Ring puckering of 1-chlorocyclopentene

Let x measure the puckering of the five-membered ring in 1-chlorocyclopentene (SMILES ClC1=CCCC1), as mass-weighted distance from planarity along a relaxed path, in units of 1.7 √u Å. In cm⁻¹, on the whole line,

H = −5.83 d²/dx² + V, V = −660.5x² + 391.2x⁴.

V was fitted to MP2/def2-TZVP energies for |x| ≤ 1.2 (rms error 3 cm⁻¹); the rounded numbers define H. Bound the lowest even and odd levels, E₀ and E₁, and their difference δ. All claims are about this model, not about experiment.

Bounds, including derived ones and any figure marked "at most", are rounded outwards (lower ones down, upper ones up). Widths, ratios and the percentage come from the printed numbers.

V has minima of −278.80 at x = ±0.919, with harmonic quantum 175.5. A tangent to V as a function of x² is an oscillator that lies under it:

V ≈ −280.65 + 2.1928x² + 391.2(x² − 0.847)².

Dropping the last term gives E₀ ≥ −277.1, from −280.65 + √(5.83·2.1928). That falls short of the best upper bound below by 98% of the zero-point energy, 83.79. The tangent at x² = 0.867 gives E₁ ≥ −263.5, from −294.06 + 3√(5.83·17.8408).

Bazley and Fox keep part of what was dropped: R² ≥ RPR for any projector P. For that take

V = −1412.232 + 826.06x² + 391.2(x² − 1.9)².

Its oscillator has states |n⟩ at −1412.232 + 69.3969(2n + 1), and R = x² − 1.9 has ⟨n|R|n⟩ = 0.04200(2n + 1) − 1.9 and ⟨n + 2|R|n⟩ = 0.04200√((n + 1)(n + 2)). The rest of V is 391.2R². With P on the first N states of a given parity, only finitely many levels move. For N = 1, R|0⟩ = −1.858|0⟩ + 0.0594|2⟩, so the even block is

[7.6, −43.2; −43.2, −1063.9],

with lowest eigenvalue at least −1066; the first unmoved even level is −787.7. The smaller of the two bounds E₀, and is still below the tangent bound. Upper ends in the table are Ritz values in the same N + 1 states.

N | E₀ | E₁ | δ | width/final δ | time
1 | [−1066, −51] | [−928, −74] | [−877, 992] | 7300 | 7 ms
2 | [−791, −116] | [−655, −143] | [−539, 648] | 4600 | 5 ms
4 | [−268, −189] | [−200.8, −193.4] | [−12, 75] | 340 | 6 ms
6 | [−195.75, −194.97] | [−195.04, −194.72] | [−0.1, 1.1] | 4.7 | 10 ms
8 | [−195.0161, −195.0117] | [−194.7580, −194.7539] | [0.2537, 0.2622] | 0.033 | 10 ms
10 | [−195.012104, −195.012057] | [−194.754400, −194.754337] | [0.25765, 0.25777] | 0.00047 | 10 ms
12 | [−195.0120633, −195.0120622] | [−194.7543453, −194.7543439] | [0.2577169, 0.2577194] | 9.7×10⁻⁶ | 20 ms

The two brackets separate at N = 8. At N = 4 the lower bound on E₀ is off by at most 73 and the upper one by at most 6.1. The last row also gives E₂ in [−53.259998, −53.259992] and E₃ in [−41.324910, −41.324900]. Since E₀ < V(0) = 0, the ground state of 1-chlorocyclopentene dips at planarity; the higher eigenvalues of the last row's matrices show that exactly 4 levels lie below the barrier. The splitting is 7.7261 to 7.7263 GHz. E₃ − E₂ is 46 times δ. The semiclassical estimate 175.5·exp(−5.274)/√(eπ) = 0.308, with the barrier integral at the harmonic level, is 1.20 times δ.

With the same V and other masses, and R chosen afresh for each:

change | kinetic coefficient | N | E₀ | δ | lower end/0.2577169
D for H throughout | 3.69 | 14 | [−211.363, −211.362] | [0.026922, 0.026923] | 0.104
T for H throughout | 2.71 | 14 | [−220.685, −220.684] | [0.0042863, 0.0042867] | 0.0166

Gaps and ratios use the printed bounds unless stated. Intermediate decimals and uncertified values are each rounded from full precision. The final bounds are the row N = 12, and the worked block is the row N = 1.